Rotational levels of ⁴⁰Ca¹³⁰Te up to J = 80

For the ¹Σ⁺ state of ⁴⁰Ca¹³⁰Te, let ρ = r/(2.741 Å) > 0 be the scaled bond length and z = 1 − 1/ρ. At rotational quantum number J, in cm⁻¹,

H_J = 0.07342(−d²/dρ² + J(J + 1)/ρ²) + V, V = 250700z² − 349000z³ − 517000z⁴ + 2356000z⁵ + 25000000z⁶.

The constant B = 0.07342 belongs to the reduced mass 30.561 u. V was fitted to CCSD(T)/def2-TZVPP energies from 2.42 to 3.03 Å (rms error 2 cm⁻¹ about its unrounded minimum) and made to keep a single well outside that range; the rounded numbers define H_J.

Bound the lowest eigenvalue E(J) for J ≤ 80, and the rotational constant B₀ = 0.07342⟨1/ρ²⟩ of the J = 0 state. All claims are about this model, not about experiment.

Bounds, including the coefficients of linear ones, the range of B₀'s percentage change and any figure marked "at least", are rounded outwards (lower ones down, upper ones up). Gaps and percentages come from the printed numbers.

By Sturm's theorem V ≥ 207970(z − 0.00024)² − 0.07 for all z < 1. The right side is Kratzer's potential, 207970/ρ² − 415840.2/ρ + 207870.1. Its 1/ρ² term joins the centrifugal one, leaving a Coulomb problem at any J. With g = 207970/0.07342 = 2832606.92 and n = ½ + √(g + (J + ½)²),

E(J) ≥ 207970·0.99976²·(1 − g/n²) − 0.07.

At J = 0, n = 1683.535106 and E ≥ 123.4; at J = 80, n = 1685.459100 and E ≥ 597.4. The curve 209000(z − 0.0006)² − 1, also under V and with its own g = 2846635.79, gives a lower bound β on the next level when n is raised by 1.

Trial functions ρ^p exp(−bρ) have rational moments. For J = 0 take p = 1842 and b = 1840, so that (3684 − k)⟨zᵏ⁺¹⟩ = (4 − 2k)⟨zᵏ⟩ + k⟨zᵏ⁻¹⟩ and ⟨z⟩ = 0.00109, ⟨z²⟩ = 0.000272107, ⟨z³⟩ = 5.898×10⁻⁷, ⟨z⁴⟩ = 2.214×10⁻⁷, ⟨z⁵⟩ = 4.00×10⁻¹⁰ and ⟨z⁶⟩ = 3.00×10⁻¹⁰. The kinetic energy is 0.07342·1840²/3683 = 67.4914 and ⟨V⟩ = 68.2173 − 0.2058 − 0.1145 + 0.0009 + 0.0075. The sum ε, rounded up below, is an upper bound, and with the variance σ² Temple's lower bound is ε − σ²/(β − ε).

J | Kratzer's bound | p | b | ε | σ² | β | Temple's bound
0 | 123.4 | 1842 | 1840 | 135.397 | 14.2 | 369.7 | 135.336
20 | 154.1 | 1842.3 | 1840 | 166.170 | 14.2 | 400.4 | 166.109
40 | 243.5 | 1842.9 | 1840 | 255.515 | 14.1 | 489.5 | 255.454
60 | 391.4 | 1841 | 1837 | 403.305 | 14.2 | 637 | 403.243
80 | 597.4 | 1838.54 | 1833 | 609.331 | 14.2 | 842.5 | 609.268

At J = 80 the gap between the bounds, relative to the rotational energy 473.9, is 2.5% with Kratzer's curve (200 ms) and 0.013% with Temple's (60 ms, given β). Mixing in the powers ρ^(p−2) to ρ^(p+2) gives [609.312309, 609.312332], or 4.9×10⁻⁶% (3 ms, given β, p and b), and with ρ^(p−4) to ρ^(p+4) the gap is 2.1×10⁻⁷% (6 ms). Those nine functions give 135.379326 ≤ E(0) ≤ 135.379327, 166.152185 ≤ E(20) ≤ 166.152186, 255.496817 ≤ E(40) ≤ 255.496818, 403.286738 ≤ E(60) ≤ 403.286739 and 609.312328 ≤ E(80) ≤ 609.312329.

H_J is linear in λ = J(J + 1), so E is a minimum of linear functions and concave in λ. It lies above the chord from λ = 0 to 6480, and below the line given by the J = 0 trial function, whose ⟨1/ρ²⟩ is 3680²/(3684·3683). For all 81 values of J at once,

135.379 + 0.0731378λ ≤ E(J) ≤ 135.397 + 0.0732806λ.

At J = 40 (λ = 1640) this reads 255.324992 ≤ E ≤ 255.577184. The chord loses 0.17 there, against 12 for Kratzer's curve.

B₀ is the slope at λ = 0, so it lies between the slopes of the chords on either side. The operator is just as well defined for the unphysical λ = ±¼. Thirteen functions give E ≥ 135.3610072024 at λ = −¼, E ≤ 135.3793266481 at 0 and E ≥ 135.3976460909 at ¼, so 0.073277771 ≤ B₀ ≤ 0.073277783. Zero-point motion thus changes the rotational constant of ⁴⁰Ca¹³⁰Te by −0.1938% to −0.1937%. Dunham's first-order estimate, with ω = 2√(0.07342·250700) and a₁ = −349000/250700 − 2, is B + 3B²(1 + a₁)/ω = 0.073277434, too low by at least 3.3×10⁻⁷.

Concavity also makes the rigid rotor E(0) + B₀λ an upper bound. Its certified excess, beside the usual centrifugal estimate (0.07342²/250700)λ², is:

J | excess | estimate
20 | [0.0038038, 0.0038109] | 0.0037929
40 | [0.058052, 0.058075] | 0.057831
60 | [0.289228, 0.289275] | 0.28803
80 | [0.906953, 0.907033] | 0.90287

At J = 80 the estimate is too low by at least 0.0040.

Gaps and ratios use the printed bounds unless stated. Intermediate decimals and uncertified values are each rounded from full precision.